Weighted clusters for the spin-1/2 XXZ model on a bond-depleted body-centred cubic lattice, J = (1, 0.4, 0.6), Δ = −0.25

Spins 1/2 sit on an infinite body-centred cubic lattice with 1/4 of its bonds removed. Its 3D cell has four sites (A1 to A4), and A4(−1,−1,0) is A4 shifted by (−1,−1,0) cells. Each cell's twelve bonds form three symmetry classes:
class 1, J₁ = 1: A1–A4, A1–A4(−1,−1,0), A2–A3, A2–A3(−1,−1,0) (making chains)
class 2, J₂ = 0.4: A1–A2, A1–A2(−1,−1,0), A3–A4(0,0,−1), A3–A4(1,1,−1) (making chains)
class 3, J₃ = 0.6: A1–A1(1,0,0), A2–A2(1,0,0), A3–A3(0,1,0), A4–A4(0,1,0) (making chains)
H = Σ J (SˣᵢSˣⱼ + SʸᵢSʸⱼ + Δ SᶻᵢSᶻⱼ) counts each bond once, with Δ = −0.25 and ħ = 1. Bound the ground-state energy per site, e.

Bounds are rounded outwards (lower ones down, upper ones up). Unless stated otherwise, gaps and percentages come from the printed numbers.

Let t₁, t₂, t₃ be the means of ⟨SˣSˣ + SʸSʸ⟩ over each class and z₁, z₂, z₃ those of ⟨SᶻSᶻ⟩ over each class. Then e = t₁ + 0.4 t₂ + 0.6 t₃ − 0.25 z₁ − 0.1 z₂ − 0.15 z₃. One bond splits by its total Sᶻ, with levels −0.4375, 0.5625, −0.0625 in class 1; −0.175, 0.225, −0.025 in class 2; −0.2625, 0.3375, −0.0375 in class 3. Term by term, e ≥ −0.4375 − 0.175 − 0.2625 = −0.8750.

Any state bounds e from above. These repeat a unit along the given cell vectors, perhaps with commuting or disjoint gates on top, so that interval arithmetic can evaluate them on the infinite lattice.
optimized unit | repeated by | e ≤
eight unentangled spins | (1,1,0) (1,−1,0) (0,0,1) | −0.5 + 10⁻⁶
eight spins with 24 commuting gates exp(−iθSᶻSᶻ), one a bond, in local axes | (1,1,0) (1,−1,0) (0,0,1) | −0.5166
two 12-site clusters | (2,0,0) (1,3,0) (0,0,1) | −0.5122
one 16-site cluster joined by four 4-site gates | (2,0,0) (0,2,0) (0,0,1) | −0.5169

For Anderson's cluster bound, spread one cell's total couplings, 4 for t₁, 1.6 for t₂, 2.4 for t₃, −1 for z₁, −0.4 for z₂ and −0.6 for z₃, over the matching terms in a cluster, to make an operator W. Averaged over its symmetry copies, ⟨W⟩ = 4e in the ground state, so e ≥ λ/4 for its lowest eigenvalue λ. The weights can be tuned, and other terms added with weights that cancel over equivalent places, since neither changes that average. These are five of 38 clusters tried with tuned weights, each the best trade-off of bound and simplicity in its size range, except IV, picked as a weaker contrast:
I, a class-1 bond with six of its ten neighbours: A1, A4, A1(1,1,0), A4(−1,−1,0), A2, A3(−1,−1,1), A1(1,0,0), A4(0,−1,0)
II, a class-1 bond with eight of its ten neighbours: A1, A4, A1(1,1,0), A4(−1,−1,0), A2, A3(−1,−1,1), A1(1,0,0), A4(0,−1,0), A1(−1,0,0), A4(0,1,0)
III, a class-1 bond with its ten neighbours: A1, A4, A1(1,1,0), A4(−1,−1,0), A2, A3(−1,−1,1), A1(1,0,0), A4(0,−1,0), A1(−1,0,0), A4(0,1,0), A3(0,0,1), A2(−1,−1,0)
IV, a hexagon with six of its 20 neighbours: A1, A4, A4(0,1,0), A1(0,1,0), A4(−1,0,0), A1(−1,0,0), A1(1,1,0), A4(−1,−1,0), A2(−1,0,0), A3(−1,0,1), A2, A3(−1,−1,1)
V, a class-1 bond with its ten neighbours and two further sites: A1, A4, A1(1,1,0), A4(−1,−1,0), A2, A3(−1,−1,1), A1(1,0,0), A4(0,−1,0), A1(−1,0,0), A4(0,1,0), A3(0,0,1), A2(−1,−1,0), A1(−1,−1,0), A4(1,1,0)

The table has certified lower bounds on e, with the number of free weights in brackets. The gap is from a row's best bound to the best trial state's energy, relative to that energy's magnitude, 0.5169.
cluster | sites | bonds by class | equal weights | tuned weights | added pair terms | added four-site terms | gap | seconds
I | 8 | 4+4+2 | −0.5763 | −0.5636 (6) | none free | −0.5635 (10) | 9.0% | 0.5
II | 10 | 4+4+4 | −0.5671 | −0.5506 (8) | −0.5500 (16) | not run | 6.4% | 0.8
III | 12 | 4+6+4 | −0.5590 | −0.5442 (10) | −0.5426 (30) | not run | 5.0% | 2
IV | 12 | 6+8+6 | −0.5613 | −0.5516 (6) | −0.5495 (8) | not run | 6.3% | 1
V | 14 | 6+8+4 | −0.5591 | −0.5416 (14) | −0.5387 (48) | not run | 4.2% | 13
On V, tuned weights close 41% of the gap from −0.5591 and added pair terms 6.9%.

Number the sites of III from 1 to 12. Each row's terms share its weight evenly.
for | terms | equal weight | mean in a ground state of that W | tuned weight
t₁ | 1–2 | 1 | −0.268 | 4.1
t₁ | 1–4, 2–3 | 2 | −0.310 | 0.2
t₁ | 7–8 | 1 | −0.393 | −0.3
t₂ | 1–5, 2–6 | 8/15 | −0.258 | 0.7
t₂ | 1–12, 2–11 | 8/15 | −0.263 | 0.7
t₂ | 3–5, 4–6 | 8/15 | −0.299 | 0.2
t₃ | 1–7, 2–8 | 1.2 | −0.235 | 1.4
t₃ | 1–9, 2–10 | 1.2 | −0.287 | 1
z₁ | 1–2 | −0.25 | −0.033 | −3
z₁ | 1–4, 2–3 | −0.5 | −0.065 | 1.6
z₁ | 7–8 | −0.25 | −0.144 | 0.4
z₂ | 1–5, 2–6 | −2/15 | −0.019 | −0.1
z₂ | 1–12, 2–11 | −2/15 | −0.021 | −0.1
z₂ | 3–5, 4–6 | −2/15 | −0.055 | −0.2
z₃ | 1–7, 2–8 | −0.3 | −0.024 | −0.5
z₃ | 1–9, 2–10 | −0.3 | −0.043 | −0.1
Equal weights let t₁ be −0.393 on 7–8 but −0.268 on the equivalent 1–2. Tuning gives these two terms the weights −0.30 and 4.1, and both means become −0.295 in a mixture of the tuned W's lowest states. For total Sᶻ = 0, 1, 2, 3, 4, W's lowest levels are −2.1771, −2.1625, −2.1139, −2.0176, −1.8435, and no other sector goes below the least of them. With these rounded weights, interval Cholesky factorization proves W ≥ −2.1772, so e ≥ −0.5443. The table's −0.5442 comes from a separate certificate, with the weights tuned to seven decimals.

That optimum still tells apart operators that the lattice makes equivalent. Added terms equalize the sets (a), (b) and (c) in turn, each the best of up to four tried, using three of the 20 further free weights.
set | added terms | mean just before its turn | weight
(a) | SˣSˣ + SʸSʸ on 1–11, 2–12 | 0.252 | −0.2
(a) | SˣSˣ + SʸSʸ on 3–6, 4–5 | 0.275 | 0.2
(b) | Sᶻ₁Sᶻ₁₀, Sᶻ₂Sᶻ₉ | −0.011 | 0.1
(b) | Sᶻ₃Sᶻ₈, Sᶻ₄Sᶻ₇ | −0.036 | −0.1
(c) | SˣSˣ + SʸSʸ on 1–3, 2–4 | 0.264 | −0.1
(c) | SˣSˣ + SʸSʸ on 5–12, 6–11 | 0.279 | 0.1
The 16 earlier weights are now 3.8, 0.5, −0.3, 1.5, 0.3, −0.2, 1.8, 0.6, −2.7, 1.2, 0.5, −0.9, 0.4, 0.1, −0.9, 0.3. With this rounding, W ≥ −2.1725, so e ≥ −0.5432, a gain of 0.0011. With unrounded weights, the three steps bring 52%, 36% and 12% of the gain. The table's −0.5426 comes from a separate certificate, with all 30 free weights tuned to seven decimals.

The best lower bound is the table's entry for V with added pair terms, whose certificate isn't printed. So −0.5387 ≤ e ≤ −0.5169, which is 0.0169 to 0.0387 below the unentangled state's −0.5. Quantum Monte Carlo on 1600 sites at temperature 1/40 gives an uncertified −0.5197 ± 0.0002, 87% of the way from the lower bound to the upper.
uncertified mean | optimum of cluster V | best trial state | difference × coefficient in e
t₁ | −0.2872 | −0.2757 | 0.0115
t₂ | −0.2637 | −0.2431 | 0.0082
t₃ | −0.2705 | −0.2579 | 0.0076
z₁ | −0.0420 | −0.0315 | −0.0026
z₂ | −0.0194 | −0.0040 | −0.0015
z₃ | −0.0258 | −0.0167 | −0.0014
The last column adds up to 0.0218, which is cluster V's gap.

Retuning cluster III, without added terms, at other values of Δ gives these bounds, beside some of its uncertified means:
Δ | e ≥ | z₁ | z₂ | z₃
−0.85 | −0.5073 | −0.03 | −0.02 | −0.02
−0.65 | −0.5182 | −0.04 | −0.02 | −0.02
−0.45 | −0.5306 | −0.04 | −0.02 | −0.03
−0.05 | −0.5592 | −0.06 | −0.02 | −0.03
0.15 | −0.5756 | −0.06 | −0.01 | −0.03
0.55 | −0.6158 | −0.08 | −0.02 | −0.04
Used as a trial state at another Δ, the original ground state has energy e + (z₁ + 0.4 z₂ + 0.6 z₃)(Δ + 0.25), which can't be below that row's bound. Since e ≤ −0.5169, Δ = 0.55 gives z₁ + 0.4 z₂ + 0.6 z₃ ≥ (−0.6158 + 0.5169)/0.8 ≥ −0.124 and Δ = −0.85 gives z₁ + 0.4 z₂ + 0.6 z₃ ≤ (−0.5073 + 0.5169)/(−0.6) ≤ −0.016.